Is there a gap in a qubit chain with the moves 0011 ↔ 1010 and 1001 ↔ 1100?

Each site of an infinite chain has the states |0⟩, |1⟩, and H = Σhᵢ, where hᵢ acts on 4 consecutive sites as P₁ + P₂ + P₃, with orthogonal projectors on
P₁: |0011⟩ − |1010⟩
P₂: |1001⟩ − 2|1100⟩
P₃: the span of |0001⟩, |0101⟩, |1111⟩
Bound Δ, the infimum of the positive spectrum over all finite defects and domain walls between zero-energy states.

All bounds are rounded outwards (lower ones down, upper ones up). The percentage width comes from the printed bounds, as does the percentage after “at least”, which is rounded down.

The moves conserve the count N(1). Up to period 3, the repeating patterns on which no term acts are 0 and 011.

Upper bounds. H maps a finite defect in such patterns only to other shapes and positions of it, and any positive level among these is at least Δ (z is the Bloch phase per step, tried at ±1). A search of hundreds of defects for low levels gave these examples:
- …000 111 110110… and …000 10101 110110… form a closed class, which stays in place. On it 2H = [[7,−1], [−1,7]]. Here the lowest level is 3.
- …000 10 101101… and …000 11 110110… form a closed class, which stays in place. On it 2H = [[7,−1], [−1,5]]. Here the lowest level is (6 − √2)/2 ≤ 2.293.
- …000 1 000… cannot move. On it H = 1.
- …101101 0 011011… reaches more than 1000 shapes. Keeping 3, 10, 40, 200, 1000 of them, always adding the narrowest neighbour (widths up to 3, 6, 8, 10, 12), and minimizing ⟨H²⟩/⟨H⟩, which ignores zero modes, gives Δ ≤ 0.116, 0.112, 0.112, 0.112, 0.112, the last at z = 1.

On 5 sites, h₁+h₂ splits the strings on which it acts into connected classes:
00001 (and 6 more with this spectrum): 1
00011 01010: [[3,−1], [−1,3]]/2, eigenvalues 1, 2
00110 10100 (and 2 more with this spectrum): [[1,−1], [−1,1]]/2, eigenvalues 0, 1
00111 10101: [[1,−1], [−1,3]]/2, characteristic polynomial 2x² − 4x + 1, eigenvalues (2 − √2)/2, (2 + √2)/2
10011 11001 11010 11100: [[7,−4,−5,0], [−4,10,0,−4], [−5,0,5,0], [0,−4,0,8]]/10, characteristic polynomial x(x − 1)(50x² − 100x + 37), eigenvalues 0, (10 − √26)/10, 1, (10 + √26)/10
11111: 2

On 7 sites, h₁+h₂+h₃+h₄ has these lowest classes:
the 9 strings connected to 0010011: eigenvalues 0.0180, 0.391, 0.756, 1, …
0100111 0110011 0110101 0111001 0111010 0111100: [[7,−4,−5,0,0,0], [−4,15,0,−4,−5,0], [−5,0,15,0,0,0], [0,−4,0,10,0,−4], [0,−5,0,0,5,0], [0,0,0,−4,0,18]]/10, characteristic polynomial 250x⁶ − 1750x⁵ + 4695x⁴ − 6015x³ + 3737x² − 1019x + 86, eigenvalues 0.147, 0.474, 0.767, 1.64, …
1001001 1001100 1100001 1100100 1101000 1110000: [[4,−4,−4,0,0,0], [−4,15,0,−4,−5,0], [−4,0,18,0,0,0], [0,−4,0,10,0,−4], [0,−5,0,0,5,0], [0,0,0,−4,0,8]]/10, characteristic polynomial 1250x⁶ − 7500x⁵ + 16675x⁴ − 16900x³ + 7813x² − 1466x + 64, eigenvalues 0.0611, 0.382, 0.490, 1.20, …
1001101 1100101 1101001 1101100 1110001: [[7,−4,−5,0,0], [−4,20,0,0,−4], [−5,0,7,−4,0], [0,0,−4,8,0], [0,−4,0,0,18]]/10, characteristic polynomial 125x⁵ − 750x⁴ + 1605x³ − 1460x² + 492x − 20, eigenvalues 0.0468, 0.706, 1.28, 1.58, …

Lower bounds. Let εₘ be the least nonzero level of m consecutive terms with open ends. Terms more than 3 apart commute, so their products are ≥ 0, and ‖h‖ ≤ 1. Squaring the block and adding its translates, as Knabe did, then gives Δ ≥ (mεₘ − 3²)/(m − 3), which no length below makes positive. More flexibly, a semidefinite program makes Σᵢⱼhᵢhⱼ/(m − |i − j|) − γΣhᵢ/m + Y⊗1 − 1⊗Y ≥ 0 on the block, where Y acts on the excited states of m − 1 terms, within each class of strings that they connect. Over all translates Y cancels and only distant products are missing, so H² ≥ γH and Δ ≥ γ.
m | largest matrix | εₘ ≥ | in the class of | unknowns in Y | γ | seconds
4 | 9 | 0.0180 | 0010011 | 78 | fails (≈ −0.57) | 0.06
5 | 19 | 0.0180 | 00100110 | 274 | fails (≈ −0.40) | 0.1
6 | 43 | 0.0303 | 010011011 | 941 | fails (≈ −0.035) | 0.5
7 | 83 | 0.0244 | 0011011011 | 3677 | 0.0936 | 9
8 | 154 | 0.0244 | 00100101111 | – | not run | 0.2
9 | 299 | 0.0434 | 010010011111 | – | not run | 0.5

What mattered at m = 7. Each version of that inequality is limited by a worst block state (uncertified), whose products at distance 0, 1, … add up to about the best γ, in units of its energy. With Y = 0 it has 24, 25, 1, 25, 25, ≈0, ≈0% of its energy on successive terms (averaged over degenerate states), whereas Y forces equal shares.
version | % of its energy in the leading parts of h | products by distance | γ
Y = 0 | P₂: 55, P₃: 44, P₁: 1 | 1.000, 0.005, −0.051, −1.584, ≈0, ≈0, ≈0 | none
no products beyond distance 3 | P₁: 51, P₂: 39, P₃: 10 | 1.0000, −0.0691, −0.3715, −0.5542 | 0.00530
full | P₁: 49, P₂: 33, P₃: 18 | 1.0000, −0.1762, −0.0895, −0.6891, 0.0289, 0.0043, 0.0153 | 0.0936

So 0.0936 ≤ Δ ≤ 0.112, a width of 16% of the upper bound. The level ε₉ ≤ 0.0435, with ≈0, 20, 4, ≈0, 39, 15, ≈0, 19, 3% of its energy on successive terms, lies at least 53% below Δ: the ends put it inside the bulk gap.